Boundary terms in a cluster bound for the ionic Hubbard model on the kagome strip at n = 3/2

Spin-½ electrons move on an infinite one-dimensional lattice with sites A, B, C, D and E in each cell. Each cell's bonds, with the far end's cell offset in brackets, are of three types:
  α (spokes): A–B, A–C, A–D, A–E
  β (edges): B–D, C–E
  γ (edges): D–B(1), E–C(1)
Coordination numbers are 4 for A, and 3 for B, C, D and E.

  H = −Σ_bonds t T_ij + Σ_sites [U d_i + ε n_i],

with T_ij = Σ_σ (c†_iσ c_jσ + h.c.), n_i = n_i↑ + n_i↓ and d_i = n_i↑ n_i↓. Here t = 1 and U = 1; ε = 0.5 on A; ε = −0.5 on B, C, D and E. There are n = 3/2 electrons per site, or 15/2 per cell, and e is the ground-state energy per site.

Take the cluster A0 B0 D0 E0 B1, with sites numbered 1 to 5 in that order. Sites are named by position, so B1 is site B of cell 1. Which equalities between the means of equivalent operators raise its lower bound on e most, starting from equal weights?

Bounds are rounded outwards (lower ones down, upper ones up). Gaps and percentages come from the printed numbers.

Averaging a ground state over the lattice's symmetries keeps its energy and gives equivalent terms equal means. The equivalent sites are B ~ C ~ D ~ E. So if a cluster operator h has the same total coefficient, for each type of term, as one cell of H − μ Σ n_i, then 5e − 7.5μ = ⟨h⟩, which is at least the lowest level λ of h over all sectors of particle number and Sᶻ. Each bound has its own best μ, and a cluster's means refer to a mixture of the lowest states of h with the right density. The cluster has the bonds α 12 13 14, β 23, γ 35. Equal weights give
  h = −(4/3)(T_12 + T_13 + T_14) − 2(T_23 + T_35) + (d_1 + d_2 + d_3 + d_4 + d_5) + 0.5 n_1 − 0.5(n_2 + n_3 + n_4 + n_5) − μ[(n_1 + n_2 + n_3 + n_4 + n_5)],
and e ≥ −1.2031 at μ ≈ 2.77. The largest sector has 100 states. Some of the means that should agree are (uncertified)
  d_2 0.694, d_3 0.270, d_4 0.837, d_5 0.575;
  n_2 1.675, n_3 1.067, n_4 1.834, n_5 1.531;
  T_12 −0.081, T_13 0.985, T_14 0.632.

Upper bounds come from trial states. Uncorrelated sites, filled at random so as to minimize just the on-site terms, have energy −0.05. A Hartree–Fock state with no appreciable local spins and about equal densities on equivalent sites gives e ≤ −0.9261. Matrix-product states of bond dimension 16, 40 and 100 give e ≤ −0.9187, −0.9299 and −0.9331. A gap is the distance from a lower bound to −0.9331, relative to the energy −0.05 + 0.9331 = 0.8831 gained over the uncorrelated sites.

If operators F and G are equivalent in the lattice, a multiple of F − G may be added to h, and the best one forces ⟨F⟩ = ⟨G⟩. We write S_i for the spin at i, P_ij = c†_i↑ c†_i↓ c_j↓ c_j↑ + h.c., X_ij = Σ_σ (c†_iσ c_jσ + h.c.) n_i,−σ, S_ij = ½ c†_i σ c_j + h.c. (σ being the Pauli matrices) and R_kij = c†_k↑ c†_k↓ (c_i↓ c_j↑ + c_j↓ c_i↑) + h.c. For the five types of operator whose means disagree most, among simple ones on up to three orbitals, imposing just the most violated relation gives
  n_2 T_13 − n_3 T_12, with mean 1.970: e ≥ −1.1745;
  n_2 T_14 − n_4 T_12, with mean 1.201: e ≥ −1.1733;
  n_4 T_13 − n_3 T_14, with mean 1.109: e ≥ −1.1798;
  n_1 n_4 − n_1 n_3, with mean 1.103: e ≥ −1.1431;
  T_13 − T_12, with mean 1.066: e ≥ −1.1761.
Each step below makes such trials and keeps the best, reoptimizing all coefficients. An arrow is a translation, and ~ another symmetry.
step | F | G | their sites | ⟨F⟩, ⟨G⟩ before | both after | lower bound | its rise as a share of the starting gap
1 | n_1 n_4 | n_1 n_3 | A0 E0 ~ A0 D0 | 2.480, 1.377 | 1.517 | −1.1431 | 22%
2 | X_41 | X_21 | E0 A0 ~ B0 A0 | 1.021, 0.170 | 0.798 | −1.0952 | 18%
3 | T_14 | T_13 | A0 E0 ~ A0 D0 | 1.035, 0.331 | 0.989 | −1.0506 | 17%
4 | P_14 | P_12 | A0 E0 ~ A0 B0 | 0.261, −0.002 | 0.060 | −1.0371 | 5.0%
5 | n_4 | n_3 | E0 ~ D0 | 1.736, 1.524 | 1.602 | −1.0031 | 13%
6 | S_1·S_2 | S_1·S_4 | A0 B0 ~ A0 E0 | −0.042, −0.169 | −0.102 | −0.9944 | 3.2%
7 | n_5 | n_4 | B1 ~ E0 | 1.693, 1.643 | 1.653 | −0.9935 | 0.3%
8 | T_14 | T_12 | A0 E0 ~ A0 B0 | 1.000, 0.967 | 0.991 | −0.9926 | 0.3%
9 | X_53 | X_35 | B1 D0 ~ D0 B1 | 0.619, 0.604 | 0.609 | −0.9921 | 0.2%
10 | X_41 | X_31 | E0 A0 ~ D0 A0 | 0.865, 0.849 | 0.854 | −0.9919 | 0.1%
11 | S_3·S_12 | S_2·S_13 | D0 A0 B0 ~ B0 A0 D0 | 0.054, 0.044 | 0.048 | −0.9917 | 0.1%
12 | d_4 T_13 | d_3 T_14 | E0 A0 D0 ~ D0 A0 E0 | 0.706, 0.696 | 0.701 | −0.9917 | 0%
13 | P_14 | P_13 | A0 E0 ~ A0 D0 | 0.094, 0.089 | 0.091 | −0.9916 | 0.04%
14 | R_413 | R_314 | E0 A0 D0 ~ D0 A0 E0 | −0.028, −0.034 | −0.032 | −0.9916 | 0%
15 | X_45 | X_54 | E0 B1 ~ B1 E0 | 0.119, 0.116 | 0.120 | −0.9915 | 0.04%

Steps 1, 2, 4, 6, 9, 10, 11, 12, 13, 14 and 15 bring in operators that h did not contain. Rounded to three decimals, the final certificate, at μ = 2.402, adds to h
  0.265(n_1 n_4 − n_1 n_3) + 0.011(X_41 − X_21) + 0.335(T_14 − T_13) + 0.112(P_14 − P_12) + 1.596(n_4 − n_3) + 0.379(S_1·S_2 − S_1·S_4) + 0.124(n_5 − n_4) + 0.415(T_14 − T_12) + 0.245(X_53 − X_35) + 0.454(X_41 − X_31) + 0.232(S_3·S_12 − S_2·S_13) + 0.088(d_4 T_13 − d_3 T_14) + 0.392(P_14 − P_13) + 0.11(R_413 − R_314) + 0.052(X_45 − X_54).
With 0, 1, 2, … electrons the lowest levels are about 0.00, −7.46, −15.11, −18.36, −21.27, −22.63, −22.945, −22.973, −22.973, −22.69, −22.02. The proved minimum gives e ≥ [−22.9734 + 2.402 × 7.5]/5 ≥ −0.9917. A separate certificate, not shown, has less rounded coefficients, and its own minimum over all particle numbers gives −0.9915.

Optimizing the weights of H's terms imposes 8 relations and gives −0.9941. Whole families, with Y_ij = Σ_σ (c†_iσ c_jσ + h.c.)(n_i,−σ − n_j,−σ)², add to that:
family | more relations | lower bound | share of that gap closed
+ X_ij | 9 | −0.9916 | 4.1%
+ d_i d_j | 2 | −0.9922 | 3.1%
+ n_k S_i·S_j | 3 | −0.9922 | 3.1%
+ n_i d_j | 9 | −0.9922 | 3.1%
+ S_i·S_j | 2 | −0.9922 | 3.1%
+ d_k S_i·S_j | 3 | −0.9922 | 3.1%
+ Y_ij | 2 | −0.9925 | 2.6%
+ S_k·S_ij | 3 | −0.9925 | 2.6%
+ n_i n_j | 2 | −0.9926 | 2.5%
+ d_k T_ij | 3 | −0.9929 | 2.0%
+ n_k T_ij | 3 | −0.9929 | 2.0%
+ R_kij | 3 | −0.9934 | 1.1%
+ P_ij | 2 | −0.9936 | 0.8%
+ the families on up to two orbitals together | 28 | −0.9914 | 4.4%
+ the families on up to three orbitals together | 46 | −0.9914 | 4.4%
The first eight families' largest mismatches at the optimized weights are X_12 0.474 against X_14 0.383; d_1 d_4 0.083 against d_1 d_2 0.046; n_4 S_1·S_2 −0.160 against n_2 S_1·S_4 −0.247; n_4 d_1 0.246 against n_2 d_1 0.209; S_1·S_2 −0.078 against S_1·S_4 −0.126; d_4 S_1·S_2 −0.082 against d_2 S_1·S_4 −0.121; Y_14 0.657 against Y_12 0.546; S_4·S_12 0.181 against S_2·S_14 0.146.
The last row took 0.8 s from a warm start, and the 15 chosen relations reach 99.95% of its gain over their starting point.

The gap 0.0583 of the best bound splits among the terms of H by the difference of their uncertified means:
term | coefficient per site | mean in the bound | in the best trial state | part of the gap
d_i on A | 0.2 | 0.1663 | 0.2826 | 0.023
n_i on A | 0.1 | 0.8573 | 1.1233 | 0.027
d_i on B, C, D and E | 0.8 | 0.6772 | 0.6236 | −0.043
n_i on B, C, D and E | −0.4 | 1.6607 | 1.5942 | 0.027
T_ij on α bonds | −0.8 | 0.9913 | 0.6821 | 0.247
T_ij on β bonds | −0.4 | −0.1884 | 0.2629 | −0.181
T_ij on γ bonds | −0.4 | 0.6753 | 0.7810 | −0.042

Result: −0.9914 ≤ e ≤ −0.9331, a gap of 6.6%. The lower bound comes from adding the families on up to two orbitals together, by a separate certificate that is not shown.